Stark shift of 2-chloroacrolein at 20 kV/cm

Treat 2-chloroacrolein (SMILES C=C(Cl)C=O), with the dihedral C–C–C–O near 0°, as a rigid rotor with principal axes a, b and c, ignoring nuclear spin and any torsion or inversion (whose tunnelling can average away a component of a real dipole). Its calculated dipole (B3LYP/def2-SVPD) is 1.32 D along the a axis and 0.92 D along the b axis. With no angular momentum about the field, a state is a function of the field's direction n = (x, y, z) in the frame (a, b, c). In GHz, with its rounded rotational constants, a coupling of 0.5034 per D·kV/cm and L = −i n×∇ on the unit sphere,

H = 8.6 L_x² + 2.64 L_y² + 2.02 L_z² − 13.3x − 9.3y.

Bound its lowest eigenvalue E, and how well 20 kV/cm orients the dipole. All claims are about this model, not about experiment.

Bounds, including derived ones and any figure marked "at least", are rounded outwards (lower ones down, upper ones up), and the field term's minimum is rounded down. Gaps and percentages come from the printed bounds.

The field term alone gives E ≥ −16.2290. To use the kinetic energy, take Barta's bound E ≥ min Hψ/ψ with ψ = exp(k·n). The linear part of this local energy is (4.66k_x − 13.3)x + (10.62k_y − 9.3)y, when k_z = 0, and the rest is −8.6(n×k)_x² − 2.64(n×k)_y² − 2.02(n×k)_z². Cancelling the linear part, with k ≈ (2.85, 0.876, 0), proves E ≥ −28.1, worse than before. The better choice k = (1.2, 0.5, 0) has

Hψ/ψ ≈ −7.708x − 3.99y − 0.505x² + 2.424xy − 2.909y² − 5.952z².

Add 5.96(x² + y² + z² − 1), which is zero, and complete the squares:

5.455(x + 0.2222y − 0.7065)² + 2.782(y − 0.4093)² + 0.0084z² − 9.149.

Done in exact fractions, this gives E ≥ −9.15.

From above, k = (1.5, 0.63, 0) has |⟨n⟩| = coth 2|k| − 1/(2|k|) = 0.695661, with |k| = 1.62693, and energy (0.695661/1.62693)(2.33·1.5² + 5.31·0.63² − 13.3·1.5 − 9.3·0.63). Hence E ≤ −7.892.

For a convergent ladder, keep the spherical harmonics up to J, and within the rest replace the field term by its minimum, about −16.2290. That lowers H and leaves only shell J + 1 coupled; higher shells lie above 2.02(J + 2)(J + 3) − 16.2290. At J = 0 the coupled levels solve E = −13.3²/[3(−11.57 − E)] − 9.3²/[3(−5.61 − E)], the rest of shell 1 lies at −4.99, and the bound is the least of all these.

J | lower | Ritz (upper) | gap/|E| | time
0 | −17 | 0 | 214% | 6 ms
1 | −9.9 | −6.8 | 39% | 7 ms
2 | −8.01 | −7.86 | 1.9% | 5 ms
3 | −7.9495 | −7.9463 | 0.040% | 6 ms
4 | −7.948653 | −7.948616 | 0.00047% | 7 ms
5 | −7.9486454 | −7.9486451 | 3.8×10⁻⁶% | 9 ms

So the exponentials miss E by 15% from below and 0.71% from above, and the ladder passes them at J = 2 and J = 3. Second-order perturbation theory, −(13.3²/4.66 + 9.3²/10.62)/3 = −15.37, is too low by at least 7.4. Harmonic libration about the field, with quanta 8.097 and 12.22, gives half their sum less 16.2290, or −6.071, too high by at least 1.8. Taken alone, the dipole along a gives [−6.6529, −6.6528] and the dipole along b gives [−2.3693, −2.3692]; their sum is too low by at least 1.0.

E is concave in the field, and its slope against the relative field is −√(13.3² + 9.3²)⟨cos⟩, for the angle between dipole and field. At 19.8 and 20.2 kV/cm it is at least −7.83738 and −8.06017, against at most −7.94864 midway. So (−7.83738 + 7.94864)/0.01 ≤ √(13.3² + 9.3²)⟨cos⟩ ≤ (−7.94864 + 8.06017)/0.01, and for 2-chloroacrolein ⟨cos⟩ lies in [0.6855, 0.6873]. The last Ritz state has ⟨n⟩ = (0.647, 0.273, 0), uncertified, for a dipole along (0.82, 0.573, 0). The next eigenvalue of this H, 4.66 above E without a field, lies in [2.957231, 2.957243] by the last row's matrices, which is 10.9058 to 10.9059 above it.

Gaps and ratios use the printed bounds unless stated. Intermediate decimals and uncertified values are each rounded from full precision, but the libration estimate uses the printed ones. The comparisons with E use the table's best bounds, which are tighter than the worked exponentials'.